Density-matrix bounds for C₃HNO (SMILES O=C=NC#C) as C1–N–C2 bends, (6e, 5o)

The model geometry is planar Cs, with these bond lengths in Å: C1–O 1.15; C1–N 1.21; C2–N 1.27; C2–C3 1.21; C3–H 1.04. Angles: O–C1–N 180°, N–C2–C3 180°, C2–C3–H 180°, C2–N–C1 160°. From there the angle C1–N–C2 is set to θ = 90°, 105°, 120°, 135°, 150°, 165° and 180°, the two arms turning rigidly in the molecular plane. At each point H is the Coulomb Hamiltonian of 6 electrons in the 5 natural orbitals of a ¹A′ CASSCF/6-31G solution, with 14 inner orbitals (14 a′) kept full. This finite model is defined by its integrals in double precision, and its lower bounds say nothing about the continuum.

Orbitals at 165° (Cs labels; main atomic weights):
1 (a″): π(C1–O, C1–N); N 2p 46%, C1 2p 37%
2 (a″): π(C1–O, C2–N); O 2p 62%, N 2p 24%
3 (a″): π(C2–C3); C3 2p 51%, C2 2p 38%
4 (a″): π*(C2–C3); C3 2p 43%, C2 2p 33%
5 (a″): π*(C–O, C–N); C1 2p 40%, N 2p 24%, C2 2p 15%

E(θ) is H's lowest singlet eigenvalue, in millihartree (mEh) from −243.287 hartree. The correlation energy will mean its depth below the restricted Hartree–Fock solution of H that is reached from Φ, the closed-shell determinant of these orbitals with most weight in that state. How do the lower bounds hold up along this path, and do MP2 or coupled cluster fall below them?

Energy bounds are rounded outwards (lower ones down, upper ones up), and MP2, CCSD and CCSD(T) energies towards E. The bounds' gaps, and the percentages that follow, come from the printed numbers, and are rounded up where marked ≤.

⟨H⟩ is linear in the one- and two-electron density matrices (the moments), so its minimum under conditions that every state obeys is a lower bound, here certified in interval arithmetic. The minimizing moments are called the optimum. With annihilators a, occupations n = a†a and their total N, ⟨B†B⟩ ≥ 0 for any linear combination B of monomials aa (D), a†a† (Q) or a†a (G). For aaa (T1) or a†aa (T2), the three-electron terms cancel in ⟨B†B + BB†⟩ ≥ 0. The moments are spin-invariant, and obey the sum rules ⟨X(N − 6)⟩ = ⟨XS_z⟩ = 0 for X = 1 or a†a.

Full CI gives the trial state Ψ (¹A′), which is numerically exact, so the gaps below are the lower bounds' own slack.
θ | natural occupations | weight of Φ | correlation energy | E ≤
90° | 1.99 1.97 1.94 0.06 0.05 | 0.95 | 51.7 | 33.721
105° | 1.99 1.97 1.93 0.06 0.05 | 0.95 | 51.4 | −5.009
120° | 1.99 1.97 1.93 0.07 0.04 | 0.95 | 50.9 | −28.945
135° | 1.99 1.97 1.93 0.07 0.04 | 0.95 | 50.4 | −42.035
150° | 1.99 1.97 1.94 0.07 0.04 | 0.95 | 50.1 | −48.216
165° | 1.99 1.97 1.94 0.07 0.04 | 0.95 | 50.2 | −50.638
180° | 1.99 1.97 1.94 0.07 0.04 | 0.95 | 50.2 | −51.216

Lower bounds, with each gap as a share of the correlation energy:
θ | DQ | DQG | DQG+T1 | DQG+T1+T2
90° | 4.5 (57%) | 31.51 (4.3%) | 33.440 (0.54%) | 33.718 (0.0058%)
105° | −35.4 (59%) | −7.35 (4.6%) | −5.264 (0.50%) | −5.011 (≤ 0.0039%)
120° | −59.8 (61%) | −31.35 (4.7%) | −29.209 (0.52%) | −28.947 (≤ 0.0040%)
135° | −72.6 (61%) | −44.42 (4.7%) | −42.318 (0.56%) | −42.038 (0.0060%)
150° | −77.2 (58%) | −50.48 (4.5%) | −48.510 (0.59%) | −48.219 (0.0060%)
165° | −78.1 (55%) | −52.77 (4.2%) | −50.934 (0.59%) | −50.641 (0.0060%)
180° | −78.1 (54%) | −53.30 (4.2%) | −51.512 (0.59%) | −51.219 (0.0060%)
mean seconds | 0.02 | 0.05 | 0.07 | 0.3

Next is the DQG optimum, uncertified. An eigenvalue is the least value of a condition's mean square over B with coefficients of norm 1 (– if above −10⁻⁵).
θ | DQG gap | largest difference from Ψ's occupations | T1 eigenvalue | T2 eigenvalue | gap closed by T1
90° | 2.211 | 0.0042 | −0.0055 | −0.0077 | 87%
105° | 2.341 | 0.0044 | −0.0056 | −0.0082 | 89%
120° | 2.405 | 0.0039 | −0.0057 | −0.0085 | 89%
135° | 2.385 | 0.0037 | −0.0054 | −0.0080 | 88%
150° | 2.264 | 0.0039 | −0.0049 | −0.0070 | 87%
165° | 2.132 | 0.0039 | −0.0044 | −0.0062 | 86%
180° | 2.084 | 0.0040 | −0.0042 | −0.0060 | 86%

At 90°, Ψ has the leading weights |22200⟩ 0.947, |22020⟩ 0.022, |20202⟩ 0.0092 (digits are occupations of that point's natural orbitals, in order). The DQG optimum violates T2, for example on orbitals 2 [π(C2–N)], 4 [π*(C2–C3)] and 5 [π*(C1–O, C1–N)]. Take B₁ = a†₂↓a₄↑a₂↑ and B₂ = a†₄↓a₅↑a₄↑ (braces are anticommutators).
rounded mean of | Ψ | DQG
{B₁†, B₁} = n₂↑(1−n₂↓)n₄↑ + (1−n₂↑)n₂↓(1−n₄↑) = n₂↓ − n₂↑n₂↓ + n₂↑n₄↑ − n₂↓n₄↑ | 0.0056 | 0.0037
{B₂†, B₂} = n₄↑(1−n₄↓)n₅↑ + (1−n₄↑)n₄↓(1−n₅↑) | 0.0006 | 0.0005
{B₁†, B₂} = −[n₄↑ + (1−n₄↑)]a†₂↑a†₄↓a₅↑a₂↓ = −a†₂↑a†₄↓a₅↑a₂↓ | −0.0016 | −0.0029
In the last column the cross term's size exceeds the Cauchy–Schwarz limit √(0.0037×0.0005) = 0.0014. For B = B₁ + B₂, ⟨B†B + BB†⟩ = 0.0037 + 0.0005 − 2×0.0029 = −0.0016, against 0.0030 in Ψ. Alone, this 2×2 block, the better of two tried, gives E ≥ 31.69, closing 8.1% of the gap.

At 120°, where the DQG gap is largest in mEh, Ψ has the leading weights |22200⟩ 0.946, |22020⟩ 0.023, |21111⟩ 0.0081. The DQG optimum violates T2, for example on orbitals 3 [π(C2–C3)], 4 [π*(C2–C3)] and 5 [π*(C–O, C–N)]. Take B₁ = a†₄↓a₅↑a₄↑ and B₂ = a†₃↓a₅↑a₃↑.
rounded mean of | Ψ | DQG
{B₁†, B₁} = n₄↑(1−n₄↓)n₅↑ + (1−n₄↑)n₄↓(1−n₅↑) = n₄↓ − n₄↑n₄↓ + n₄↑n₅↑ − n₄↓n₅↑ | 0.0011 | 0.0008
{B₂†, B₂} = n₃↑(1−n₃↓)n₅↑ + (1−n₃↑)n₃↓(1−n₅↑) | 0.0037 | 0.0005
{B₁†, B₂} = [n₅↑ + (1−n₅↑)]a†₃↓a†₄↑a₄↓a₃↑ = a†₃↓a†₄↑a₄↓a₃↑ | 0.0013 | 0.0022
In the last column the cross term's size exceeds the Cauchy–Schwarz limit √(0.0008×0.0005) = 0.0006. For B = B₁ − B₂, ⟨B†B + BB†⟩ = 0.0008 + 0.0005 − 2×0.0022 = −0.0031, against 0.0022 in Ψ. Alone, this 2×2 block gives E ≥ −31.25, closing 4.2% of the gap.

That optimum also violates T1, for example on orbitals 3 [π(C2–C3)], 4 [π*(C2–C3)] and 5 [π*(C–O, C–N)]. Take B₁ = a₅↑a₄↓a₃↑ and B₂ = a₅↑a₄↑a₃↓.
rounded mean of | Ψ | DQG
{B₁†, B₁} = n₃↑n₄↓n₅↑ + (1−n₃↑)(1−n₄↓)(1−n₅↑) = 1 − n₃↑ − n₄↓ − n₅↑ + n₃↑n₄↓ + n₃↑n₅↑ + n₄↓n₅↑ | 0.0046 | 0.0017
{B₂†, B₂} = n₃↓n₄↑n₅↑ + (1−n₃↓)(1−n₄↑)(1−n₅↑) | 0.0011 | 0.0006
{B₁†, B₂} = [n₅↑ + (1−n₅↑)]a†₃↑a†₄↓a₄↑a₃↓ = a†₃↑a†₄↓a₄↑a₃↓ | 0.0013 | 0.0022
In the last column the cross term's size exceeds the Cauchy–Schwarz limit √(0.0017×0.0006) = 0.0010. For B = B₁ − B₂, ⟨B†B + BB†⟩ = 0.0017 + 0.0006 − 2×0.0022 = −0.0021, against 0.0031 in Ψ. Alone, this 2×2 block gives E ≥ −31.30, closing 2.1% of the gap.

At 165°, Ψ has the leading weights |22200⟩ 0.949, |22020⟩ 0.024, |20202⟩ 0.0060. The DQG optimum violates T2, for example on orbitals 2 [π(C1–O, C2–N)], 3 [π(C2–C3)] and 4 [π*(C2–C3)]. Take B₁ = a†₄↓a₄↑a₂↑, B₂ = a†₂↓a₃↑a₂↑ and B₃ = a†₃↓a₃↑a₂↑.
rounded mean of | Ψ | DQG
{B₁†, B₁} = n₂↑n₄↑(1−n₄↓) + (1−n₂↑)(1−n₄↑)n₄↓ = n₄↓ + n₂↑n₄↑ − n₂↑n₄↓ − n₄↑n₄↓ | 0.0056 | 0.0038
{B₂†, B₂} = n₂↑(1−n₂↓)n₃↑ + (1−n₂↑)n₂↓(1−n₃↑) | 0.0012 | 0.0017
{B₃†, B₃} = n₂↑n₃↑(1−n₃↓) + (1−n₂↑)(1−n₃↑)n₃↓ | 0.0012 | 0.0003
{B₁†, B₂} = [n₂↑ + (1−n₂↑)]a†₂↓a†₄↑a₄↓a₃↑ = a†₂↓a†₄↑a₄↓a₃↑ | 0.0014 | 0.0022
{B₁†, B₃} = [n₂↑ + (1−n₂↑)]a†₃↓a†₄↑a₄↓a₃↑ = a†₃↓a†₄↑a₄↓a₃↑ | 0.0008 | 0.0014
{B₂†, B₃} = −[n₂↑n₃↑ − (1−n₂↑)(1−n₃↑)]a†₃↓a₂↓ = (1 − n₂↑ − n₃↑)a†₃↓a₂↓ | −0.0003 | −0.0013
For B = B₁ − B₂ − B₃, the last column gives ⟨B†B + BB†⟩ = 0.0038 + 0.0017 + 0.0003 − 2×0.0022 − 2×0.0014 − 2×0.0013 = −0.0040, against 0.0030 in Ψ. Alone, this 3×3 block gives E ≥ −52.631, closing 6.5% of the gap.

That optimum also violates T1, for example on orbitals 3 [π(C2–C3)], 4 [π*(C2–C3)] and 5 [π*(C–O, C–N)]. Take B₁ = a₅↑a₄↓a₃↑, B₂ = a₄↓a₄↑a₃↑ and B₃ = a₅↑a₄↑a₃↓.
rounded mean of | Ψ | DQG
{B₁†, B₁} = n₃↑n₄↓n₅↑ + (1−n₃↑)(1−n₄↓)(1−n₅↑) = 1 − n₃↑ − n₄↓ − n₅↑ + n₃↑n₄↓ + n₃↑n₅↑ + n₄↓n₅↑ | 0.0051 | 0.0034
{B₂†, B₂} = n₃↑n₄↑n₄↓ + (1−n₃↑)(1−n₄↑)(1−n₄↓) | 0.0037 | 0.0030
{B₃†, B₃} = n₃↓n₄↑n₅↑ + (1−n₃↓)(1−n₄↑)(1−n₅↑) | 0.0011 | 0.0010
{B₁†, B₂} = −[n₃↑n₄↓ − (1−n₃↑)(1−n₄↓)]a†₅↑a₄↑ = (1 − n₃↑ − n₄↓)a†₅↑a₄↑ | −0.0027 | −0.0030
{B₁†, B₃} = [n₅↑ + (1−n₅↑)]a†₃↑a†₄↓a₄↑a₃↓ = a†₃↑a†₄↓a₄↑a₃↓ | 0.0008 | 0.0014
{B₂†, B₃} = [n₄↑ + (1−n₄↑)]a†₃↑a†₄↓a₅↑a₃↓ = a†₃↑a†₄↓a₅↑a₃↓ | 0.0008 | 0.0011
For B = B₁ + B₂ − B₃, the last column gives ⟨B†B + BB†⟩ = 0.0034 + 0.0030 + 0.0010 − 2×0.0030 − 2×0.0014 − 2×0.0011 = −0.0036, against 0.0013 in Ψ. Alone, this 3×3 block gives E ≥ −52.68, closing 4.2% of the gap.

MP2, CCSD (iterated from the CISD amplitudes) and CCSD(T) are floating-point values for the same H, on the restricted Hartree–Fock solution that Φ relaxes to.
θ | HOMO–LUMO gap (hartree) | MP2 | CCSD | CCSD(T)
90° | 0.59 | 52.1 | 34.05 | 33.816
105° | 0.57 | 13.6 | −4.76 | −4.939
120° | 0.56 | −10.6 | −28.72 | −28.889
135° | 0.56 | −24.1 | −41.83 | −41.986
150° | 0.57 | −30.5 | −48.01 | −48.171
165° | 0.58 | −32.9 | −50.441 | −50.596
180° | 0.58 | −33.5 | −51.022 | −51.175
All the values shown lie above the upper bounds, and so above E.

One point's lower bound and another's upper bound enclose E(90°) − E(180°), which the trial energies put at 84.937.
conditions | at least | at most | width over that
DQG | 31.51 − (−51.216) = 82.726 | 33.721 − (−53.30) = 87.021 | 5.1%
DQG+T1 | 33.440 − (−51.216) = 84.656 | 33.721 − (−51.512) = 85.233 | 0.68%
DQG+T1+T2 | 33.718 − (−51.216) = 84.934 | 33.721 − (−51.219) = 84.94 | 0.0071%
DQG+T1 proves that 180° is the lowest of these points in this orbital space, whereas DQG cannot rule out 165°.